Three lower bounds compared for a sextic potential on the line

(a) A particle on the line has H = −d²/dx² + V with V = x⁶ + x⁴/4 + x²/4 (ħ²/2m = 1). E₀ is its lowest energy. Bound E₀ by a solvable potential, by a factorization and by Temple's inequality.
(b) As in (a), with V = x⁶ + 2x⁴ + x²/4.

Bounds are rounded outwards (lower ones down, upper ones up), and energy variances are rounded up. Gaps, percentages and ratios of misses come from the rounded numbers as printed.

(a) The ground state has no node, so work among even states. By symmetry all formulas are written for x > 0.

The harmonic potential V₀ = x² has levels eₙ = 4n + 1. Since
  V − V₀ + 1/5 = x⁶ + x⁴/4 − 3x²/4 + 1/5 = x²(x² − 1/2)² + (5/4)(x² − 2/5)² ≥ 0
min–max gives E₀ ≥ 1 − 1/5 = 4/5.

For real W(x), integrating ‖ψ′ + Wψ‖² by parts gives H = A†A + U, with A = d/dx + W and U = V + W′ − W² (W(0) = 0 leaves no boundary term). As A†A ≥ 0, E₀ ≥ inf U, and a number lies under U if the difference can be written with no negative term. With W = kx³ + bx² + ax, U = (1 − k²)x⁶ − 2bkx⁵ + (−2ak − b² + 1/4)x⁴ − 2abx³ + (−a² + 3k + 1/4)x² + 2bx + a, and inf U is largest near a = 1.32, b = −0.253 and k = 0.787. For W = 4x³/5 − 17x²/60 + 4x/3,
  W′ = 12x²/5 − 17x/30 + 4/3 and W² = 16x⁶/25 − 34x⁵/75 + 7969x⁴/3600 − 34x³/45 + 16x²/9
  U = 9x⁶/25 + 34x⁵/75 − 7069x⁴/3600 + 34x³/45 + 157x²/180 − 17x/30 + 4/3
  U − 31/25 = (x − 1)²[(x − 1/3)²(9x²/25 + 106x/75 + 21/25) + 73x²/900 + 31x/1350] + x⁴/240 ≥ 0
so E₀ ≥ 31/25 = 1.24.

Let E₁ be the next level in this sector. The harmonic potential V₀ = 4x² has levels eₙ = 2(4n + 1). Since
  V − V₀ + 21/8 = x⁶ + x⁴/4 − 15x²/4 + 21/8 = (x² − 1)²(x² + 17/8) + (1/8)(x² − 2)² ≥ 0
min–max gives E₁ ≥ 10 − 21/8 = 59/8. If E₁ ≥ ρ, then (H − E₀)(H − ρ) ≥ 0, so a state of mean energy η < ρ and variance σ² gives Temple's bounds η − σ²/(ρ − η) ≤ E₀ ≤ η.

For ψ = (1 + x²)φ with φ = e^(−3x²/2), (H − 1)ψ = (x⁸ + 5x⁶/4 − 17x⁴/2 + 21x²/4)φ. Averaging over the normalized φ², ⟨xⁿ⁺²⟩/⟨xⁿ⟩ = (n + 1)/6, so ⟨x²⟩ = 1/6, ⟨x⁴⟩ = 1/12, ⟨x⁶⟩ = 5/72, ⟨x⁸⟩ = 35/432, ⟨x¹⁰⟩ = 35/288, ⟨x¹²⟩ = 385/1728, ⟨x¹⁴⟩ = 5005/10368 and ⟨x¹⁶⟩ = 25025/20736. Then
  ‖ψ‖² = ⟨x⁴ + 2x² + 1⟩ = 1/12 + 1/3 + 1 = 17/12
  (ψ, (H − 1)ψ) = ⟨x¹⁰ + 9x⁸/4 − 29x⁶/4 − 13x⁴/4 + 21x²/4⟩ = 35/288 + 35/192 − 145/288 − 13/48 + 7/8 = 233/576
  ‖(H − 1)ψ‖² = ⟨x¹⁶ + 5x¹⁴/2 − 247x¹²/16 − 43x¹⁰/4 + 683x⁸/8 − 357x⁶/4 + 441x⁴/16⟩ = 25025/20736 + 25025/20736 − 95095/27648 − 1505/1152 + 23905/3456 − 595/96 + 147/64 = 56707/82944
so η = 1 + (233/576)/(17/12) = 1049/816 and σ² = (56707/82944)/(17/12) − (233/816)² < 0.402. Thus E₀ ≥ 1049/816 − 0.402/(59/8 − 1049/816) > 1.219.

So 1.240 ≤ E₀ ≤ 1.286, a gap of 3.6% of the zero-point energy. Numerically (uncertified) E₀ ≈ 1.2767. On the same scale the lower bounds 0.800, 1.240 and 1.219 miss it by 37%, 2.9% and 4.5%, and the upper by 0.73%. Here the factorization comes 0.0577/0.0367 ≈ 1.6 times closer than Temple's inequality.

(b) The harmonic potential V₀ = 9x²/4 has levels eₙ = (3/2)(4n + 1). Since
  V − V₀ + 7/16 = x⁶ + 2x⁴ − 2x² + 7/16 = x²(x² − 1/2)² + 3(x² − 3/8)² + 1/64 ≥ 0
min–max gives E₀ ≥ 3/2 − 7/16 = 17/16.

With W = bx³ + ax, U = (1 − b²)x⁶ + (2 − 2ab)x⁴ + (−a² + 3b + 1/4)x² + a, and inf U is largest near a = 1.57 and b = 0.799. For W = 4x³/5 + 157x/100,
  W′ = 12x²/5 + 157/100 and W² = 16x⁶/25 + 314x⁴/125 + 24649x²/10000
  U = 9x⁶/25 − 64x⁴/125 + 1851x²/10000 + 157/100
  U − 157/100 = 9x⁶/25 − 64x⁴/125 + 1851x²/10000 = (9/25)x²(x² − 32/45)² + 11x²/3600 ≥ 0
so E₀ ≥ 157/100 = 1.57.

The harmonic potential V₀ = 9x² has levels eₙ = 3(4n + 1). Since
  V − V₀ + 59/10 = x⁶ + 2x⁴ − 35x²/4 + 59/10 = (x² − 7/6)²(x² + 13/3) + 1/540 ≥ 0
min–max gives E₁ ≥ 15 − 59/10 = 91/10.

For ψ = φ = e^(−5x²/4), (H − 5/2)ψ = (x⁶ + 2x⁴ − 6x²)φ. Averaging over the normalized φ², ⟨xⁿ⁺²⟩/⟨xⁿ⟩ = (n + 1)/5, so ⟨x²⟩ = 1/5, ⟨x⁴⟩ = 3/25, ⟨x⁶⟩ = 3/25, ⟨x⁸⟩ = 21/125, ⟨x¹⁰⟩ = 189/625 and ⟨x¹²⟩ = 2079/3125. Then
  (ψ, (H − 5/2)ψ) = ⟨x⁶ + 2x⁴ − 6x²⟩ = 3/25 + 6/25 − 6/5 = −21/25
  ‖(H − 5/2)ψ‖² = ⟨x¹² + 4x¹⁰ − 8x⁸ − 24x⁶ + 36x⁴⟩ = 2079/3125 + 756/625 − 168/125 − 72/25 + 108/25 = 6159/3125
so η = 5/2 − 21/25 = 83/50 and σ² = 6159/3125 − (21/25)² = 3954/3125. Thus E₀ ≥ 83/50 − (3954/3125)/(91/10 − 83/50) = 11547/7750 > 1.489.

So 1.570 ≤ E₀ ≤ 1.660, a gap of 5.7% of the zero-point energy. Numerically (uncertified) E₀ ≈ 1.5891. On the same scale the lower bounds 1.062, 1.570 and 1.489 miss it by 33%, 1.2% and 6.3%, and the upper by 4.5%. Here the factorization comes 0.1001/0.0191 ≈ 5.2 times closer than Temple's inequality.